Squares of differential operators for a position-dependent mass

(a) On the line, with p = −i d/dx, let H = (1/2)px²p + p² + 6x⁴ − 6x. Enclose E₀, the infimum of ⟨H⟩.
(b) As in (a), with H = px²p + p² + 6x⁴ − 6x.
(c) As in (a), with H = 3px²p + p² + 6x⁴ − 6x.

Bounds are rounded outwards (lower ones down, upper ones up). Gaps and percentages come from the rounded numbers as printed.

(a) H is real, so take ψ real. Products are reduced by parts: ∫fψψ′ = −½∫f′ψ².

The squares
  6‖x²ψ + (5/18)ψ′ − (5/18)ψ‖² = ⟨(25/54)p² + 6x⁴ − (10/3)x² − (10/3)x + 25/54⟩
  (1/2)‖xψ′‖² = ⟨(1/2)px²p⟩
  (29/54)‖ψ′ + (72/29)xψ − ψ‖² = ⟨(29/54)p² + (96/29)x² − (8/3)x − 43/54⟩
  (2/87)‖xψ‖² = ⟨(2/87)x²⟩
add up to ⟨H − 1/3⟩, so E₀ ≥ 1/3 > 0.333.

Mixing xψ′ into the squares does better:
  6‖x²ψ + (5/18)xψ′ + (1/9)ψ′ − (1/6)ψ‖² = ⟨(25/54)px²p + (10/27)pxp + (2/27)p² + 6x⁴ − 7x² − (4/3)x + 4/9⟩
  (1/27)‖xψ′ − 5ψ′ − (27/2)xψ + (57/10)ψ‖² = ⟨(1/27)px²p − (10/27)pxp + (25/27)p² + (27/4)x² − (47/10)x − 1357/900⟩
  (1/4)‖xψ + (1/15)ψ‖² = ⟨(1/4)x² + (1/30)x + 1/900⟩
These add up to ⟨H − 239/225⟩, so E₀ ≥ 239/225 > 1.062.

The state e^(−3(x − 1/3)²/2) has ⟨px²p⟩ = 11/12, ⟨p²⟩ = 3/2, ⟨x⁴⟩ = 67/324 and ⟨x⟩ = 1/3, so E₀ ≤ 11/24 + 3/2 + 67/54 − 2 = 259/216 < 1.200.

So 1.062 ≤ E₀ ≤ 1.200, a gap of 3.7% of the height above the least value of H's Weyl symbol (3.74). Numerically (uncertified) E₀ ≈ 1.1600. On the same scale the lower bounds 0.333 and 1.062 miss it by 22% and 2.6%, and the upper by 1.1%.

(b) The squares
  6‖x²ψ + (5/18)ψ′ − (5/18)ψ‖² = ⟨(25/54)p² + 6x⁴ − (10/3)x² − (10/3)x + 25/54⟩
  ‖xψ′‖² = ⟨px²p⟩
  (29/54)‖ψ′ + (72/29)xψ − ψ‖² = ⟨(29/54)p² + (96/29)x² − (8/3)x − 43/54⟩
  (2/87)‖xψ‖² = ⟨(2/87)x²⟩
add up to ⟨H − 1/3⟩, so E₀ ≥ 1/3 > 0.333.

Mixing xψ′ into the squares does better:
  6‖x²ψ + (2/5)xψ′ + (1/15)ψ′ − (1/12)ψ‖² = ⟨(24/25)px²p + (8/25)pxp + (2/75)p² + 6x⁴ − (41/5)x² − (4/5)x + 29/120⟩
  (1/25)‖xψ′ − 4ψ′ − (25/2)xψ + (37/8)ψ‖² = ⟨(1/25)px²p − (8/25)pxp + (16/25)p² + (25/4)x² − (29/8)x − 2127/1600⟩
  (1/3)‖ψ′ + (12/5)xψ − (49/50)ψ‖² = ⟨(1/3)p² + (48/25)x² − (196/125)x − 3599/7500⟩
  (3/100)‖xψ − (7/60)ψ‖² = ⟨(3/100)x² − (7/1000)x + 49/120000⟩
These add up to ⟨H − 9403/6000⟩, so E₀ ≥ 9403/6000 > 1.567.

The state e^(−3(x − 1/3)²/2) has ⟨px²p⟩ = 11/12, ⟨p²⟩ = 3/2, ⟨x⁴⟩ = 67/324 and ⟨x⟩ = 1/3, so E₀ ≤ 11/12 + 3/2 + 67/54 − 2 = 179/108 < 1.658.

So 1.567 ≤ E₀ ≤ 1.658, a gap of 2.3% of the height above the least value of H's Weyl symbol (3.98). Numerically (uncertified) E₀ ≈ 1.6465. On the same scale the lower bounds 0.333 and 1.567 miss it by 33% and 2.0%, and the upper by 0.29%.

(c) The squares
  6‖x²ψ + (5/18)ψ′ − (5/18)ψ‖² = ⟨(25/54)p² + 6x⁴ − (10/3)x² − (10/3)x + 25/54⟩
  3‖xψ′‖² = ⟨3px²p⟩
  (29/54)‖ψ′ + (72/29)xψ − ψ‖² = ⟨(29/54)p² + (96/29)x² − (8/3)x − 43/54⟩
  (2/87)‖xψ‖² = ⟨(2/87)x²⟩
add up to ⟨H − 1/3⟩, so E₀ ≥ 1/3 > 0.33.

Mixing xψ′ into the squares does better:
  6‖x²ψ + (11/16)xψ′ − (1/48)ψ′ + (1/8)ψ‖² = ⟨(363/128)px²p − (11/64)pxp + (1/384)p² + 6x⁴ − (87/8)x² + (1/4)x − 27/64⟩
  (21/128)‖xψ′ + (11/21)ψ′ + (32/21)xψ − (2/21)ψ‖² = ⟨(21/128)px²p + (11/64)pxp + (121/2688)p² + (8/21)x² − (23/42)x − 51/448⟩
  (20/21)‖ψ′ + (131/40)xψ − (143/160)ψ‖² = ⟨(20/21)p² + (17161/1680)x² − (18733/3360)x − 63391/26880⟩
  (67/240)‖xψ − (61/268)ψ‖² = ⟨(67/240)x² − (61/480)x + 3721/257280⟩
These add up to ⟨H − 24695/8576⟩, so E₀ ≥ 24695/8576 > 2.87.

The state e^(−5(x − 1/4)²/4) has ⟨px²p⟩ = 53/64, ⟨p²⟩ = 5/4, ⟨x⁴⟩ = 1273/6400 and ⟨x⟩ = 1/4, so E₀ ≤ 159/64 + 5/4 + 3819/3200 − 3/2 = 10969/3200 < 3.43.

So 2.87 ≤ E₀ ≤ 3.43, a gap of 12% of the height above the least value of H's Weyl symbol (4.61). Numerically (uncertified) E₀ ≈ 3.271. On the same scale the lower bounds 0.33 and 2.87 miss it by 64% and 8.7%, and the upper by 3.4%.